Whole electrons as constraints: triplet AlP as its bond stretches, (8e, 8o)

The bond length is set to r = 2.21, 4.4, 5.5 and 7.1 Å. At each point H is the Coulomb Hamiltonian of 8 electrons in the 8 active orbitals of a ³A₂ CASSCF/cc-pVDZ solution, with 10 inner orbitals (6 a₁, 2 b₁, 2 b₂) kept full. The orbitals are instead those of ³B₁ at 2.21 Å. This finite model is defined by its integrals in double precision, and its lower bounds say nothing about the continuum.

The active orbitals are rotated to diagonalize their Löwdin population on one side of the bond, A (Al), assigned to A if that exceeds ½, and made natural within each side. At 7.1 Å, A has orbitals 1, 2, 3 and 4 of these (C2v labels):
1 (a₁): Al 3sσ
2 (a₁): Al 3pσ
3 (b₁): Al 3pπ
4 (b₂): Al 3pπ
5 (a₁): P 3sσ
6 (a₁): P 3pσ
7 (b₁): P 3pπ
8 (b₂): P 3pπ

E(r) is H's lowest triplet eigenvalue, in millihartree (mEh) from −582.655 hartree, and the stretching energy is E(7.1 Å) − E(2.21 Å). Do the density-matrix lower bounds share out fractions of an electron, and what does it buy to forbid that?

Energy bounds are rounded outwards (lower ones down, upper ones up). The gaps and percentages that follow come from the printed numbers, and are rounded up where marked ≤.

⟨H⟩ is linear in the one- and two-electron density matrices (the moments), so its minimum under conditions that every state obeys is a lower bound, here certified in interval arithmetic. The minimizing moments are called the optimum. With annihilators a, occupations n = a†a and their total N, ⟨B†B⟩ ≥ 0 for any linear combination B of monomials aa (D), a†a† (Q) or a†a (G). For aaa (T1) or a†aa (T2), the three-electron terms cancel in ⟨B†B + BB†⟩ ≥ 0. With S_z = S = 1, the sum rules are ⟨X(N↑ − 5)⟩ = ⟨X(N↓ − 3)⟩ = ⟨XS₊⟩ = 0 for X = 1 or a†a.

A count K, meaning a sum of occupations with integer coefficients, has integer eigenvalues, so ⟨(K − j)(K − j − 1)⟩ ≥ 0 for every whole j. This cut is linear in the moments. It says that if ⟨K⟩ has the fractional part f, then K's variance is at least f(1 − f), where G only asks for 0.

Full CI gives a numerically exact trial state Ψ, and a stretching energy of 52.183 mEh. Each lower bound below is followed by its gap to the trial energy, as a share of that. N_A counts the active electrons on A, and is listed by its mean and variance (rounded and uncertified). A ! marks a variance that no state could have.
r | E ≤ | N_A in Ψ | E ≥ by DQG | its N_A | E ≥ by DQG+T1+T2 | its N_A
2.21 Å | −0.330 | 3.028, 0.668 | −19.53 (37%) | 3.065, 0.609 | −1.030 (1.3%) | 3.031, 0.662
4.4 Å | 48.488 | 2.971, 0.052 | 44.11 (8.4%) | 2.954, 0.053 | 48.468 (0.038%) | 2.971, 0.052
5.5 Å | 51.428 | 2.997, 0.005 | 47.56 (7.4%) | 2.985, 0.006 ! | 51.423 (0.0096%) | 2.997, 0.005
7.1 Å | 51.853 | 3.000, 0.000 | 48.06 (7.3%) | 2.988, 0.001 ! | 51.851 (≤ 0.0039%) | 3.000, 0.000
So at 7.1 Å, DQG shares the charge between the sides as no state or mixture of states could.

At 7.1 Å, Ψ has the leading weights |21002111⟩ 0.955, |01202111⟩ 0.021, |01022111⟩ 0.021, |10202111⟩ 0.0011 (digits are occupations), and the mean occupations 1.91, 1.00, 0.04, 0.04, 2.00, 1.00, 1.00, 1.00. The DQG optimum has 1.88, 0.97, 0.07, 0.07, 2.00, 1.00, 1.00, 1.00. A search over coefficients 0 and ±1 now adds, at first one at a time, cuts that are violated by over 0.001 (n with no arrow counts both spins). Each line describes the optimum under the cuts above it, only the first few are shown, and a sum marked ≈ was taken before rounding. From DQG, each line's cut is the best of up to six tried, except an opening one for N_A.

From DQG, where E ≥ 48.06:
K = N_A = n₁ + n₂ + n₃ + n₄ has the mean 2.988 and the variance 0.001, below 0.988×0.012 = 0.012 (in Ψ, 3.000 and 0.000). Imposing ⟨(K − 2)(K − 3)⟩ ≥ 0 gives E ≥ 48.12, with 1.6% of the gap closed.
K = n₁↑ + n₂↓ − n₁↓ has the mean 0.713 and the variance 0.165, below 0.713×0.287 = 0.205 (in Ψ, 0.747 and 0.192). Imposing ⟨K(K − 1)⟩ ≥ 0 gives E ≥ 48.38, with 8.4% of the gap closed so far.
K = n₁↓ + n₂↑ + n₆ − n₁↑ has the mean 1.269 and the variance 0.185, below 0.269×0.731 = 0.197 (in Ψ, 1.251 and 0.189). Imposing ⟨(K − 1)(K − 2)⟩ ≥ 0 gives E ≥ 48.40, with 9.0% of the gap closed so far.
K = n₆ + n₇ + n₈ − n₁↓ has the mean 2.0587 and the variance 0.0469, below 0.0587×0.9413 = 0.0553 (in Ψ, 2.0432 and 0.0414). Imposing ⟨(K − 2)(K − 3)⟩ ≥ 0 gives E ≥ 48.46, with 11% of the gap closed so far.
K = n₁↑ + n₃↑ + n₄↑ has the mean 1.0074 and the variance 0.0013, below 0.0074×0.9926 = 0.0073 (in Ψ, 1.0005 and 0.0007). Imposing ⟨(K − 1)(K − 2)⟩ ≥ 0 gives E ≥ 48.50, with 12% of the gap closed so far.

At 4.4 Å, the orbitals are 1 [Al 3sσ, a₁], 2 [Al 3pσ, a₁], 3 [Al 3pπ, b₁], 4 [Al 3pπ, b₂], 5 [P 3sσ, a₁], 6 [P 3pσ, a₁], 7 [P 3pπ, b₁] and 8 [P 3pπ, b₂], with the first 4 on A. Ψ has the leading weights |21002111⟩ 0.904, |20002211⟩ 0.037, |01202111⟩ 0.020, |01022111⟩ 0.020, and the mean occupations 1.91, 0.97, 0.05, 0.05, 2.00, 1.03, 1.00, 1.00. The DQG optimum has 1.88, 0.93, 0.07, 0.07, 2.00, 1.04, 1.00, 1.00.

From DQG, where E ≥ 44.11:
K = n₁↓ + n₂↑ − n₁↑ has the mean 0.939 + 0.265 − 0.941 ≈ 0.263 and, from its terms' variances and covariances, the variance 0.057 + 0.195 + 0.056 + 2(−0.024 − 0.054 + 0.006) ≈ 0.164, below 0.263×0.737 = 0.194 (in Ψ, 0.254 and 0.193). Imposing ⟨K(K − 1)⟩ ≥ 0 gives E ≥ 44.38, with 6.2% of the gap closed.
K = n₃↑ + n₄↑ + n₇ + n₈ has the mean 2.077 and the variance 0.041, below 0.077×0.923 = 0.071 (in Ψ, 2.046 and 0.044). Imposing ⟨(K − 2)(K − 3)⟩ ≥ 0 gives E ≥ 44.41, with 6.9% of the gap closed so far.
K = n₁ + n₂↑ + n₃ + n₄ has the mean 2.2834 and the variance 0.1950, below 0.2834×0.7166 = 0.2031 (in Ψ, 2.2545 and 0.1921). Imposing ⟨(K − 2)(K − 3)⟩ ≥ 0 gives E ≥ 44.45, with 7.8% of the gap closed so far.

The lower bounds after up to 81 such cuts each (at most 12 a round), with the share of each gap that the cut for N_A alone closes, and that all of them close (– if the search found none violated by over 0.001 at the start, or there was no gap):
r | DQG and cuts | N_A alone | all cuts | DQG+T1+T2 and cuts | N_A alone | all cuts
2.21 Å | −19.40 (37%) | – | 0.7% | −1.030 (1.3%) | – | –
4.4 Å | 44.58 (7.5%) | – | 11% | 48.468 (0.038%) | – | –
5.5 Å | 48.04 (6.5%) | 0.8% (E ≥ 47.59) | 12% | 51.423 (0.0096%) | – | –
7.1 Å | 48.58 (6.3%) | 1.6% (E ≥ 48.12) | 14% | 51.851 (≤ 0.0039%) | – | –

At 7.1 Å, DQG with cuts (30 s, the whole search included) is still looser than DQG+T1+T2 without (13 s). In this orbital space the stretching energy is at least 48.06 − (−0.330) = 48.39 mEh by DQG, and at least 51.851 − (−0.330) = 52.181 by DQG+T1+T2.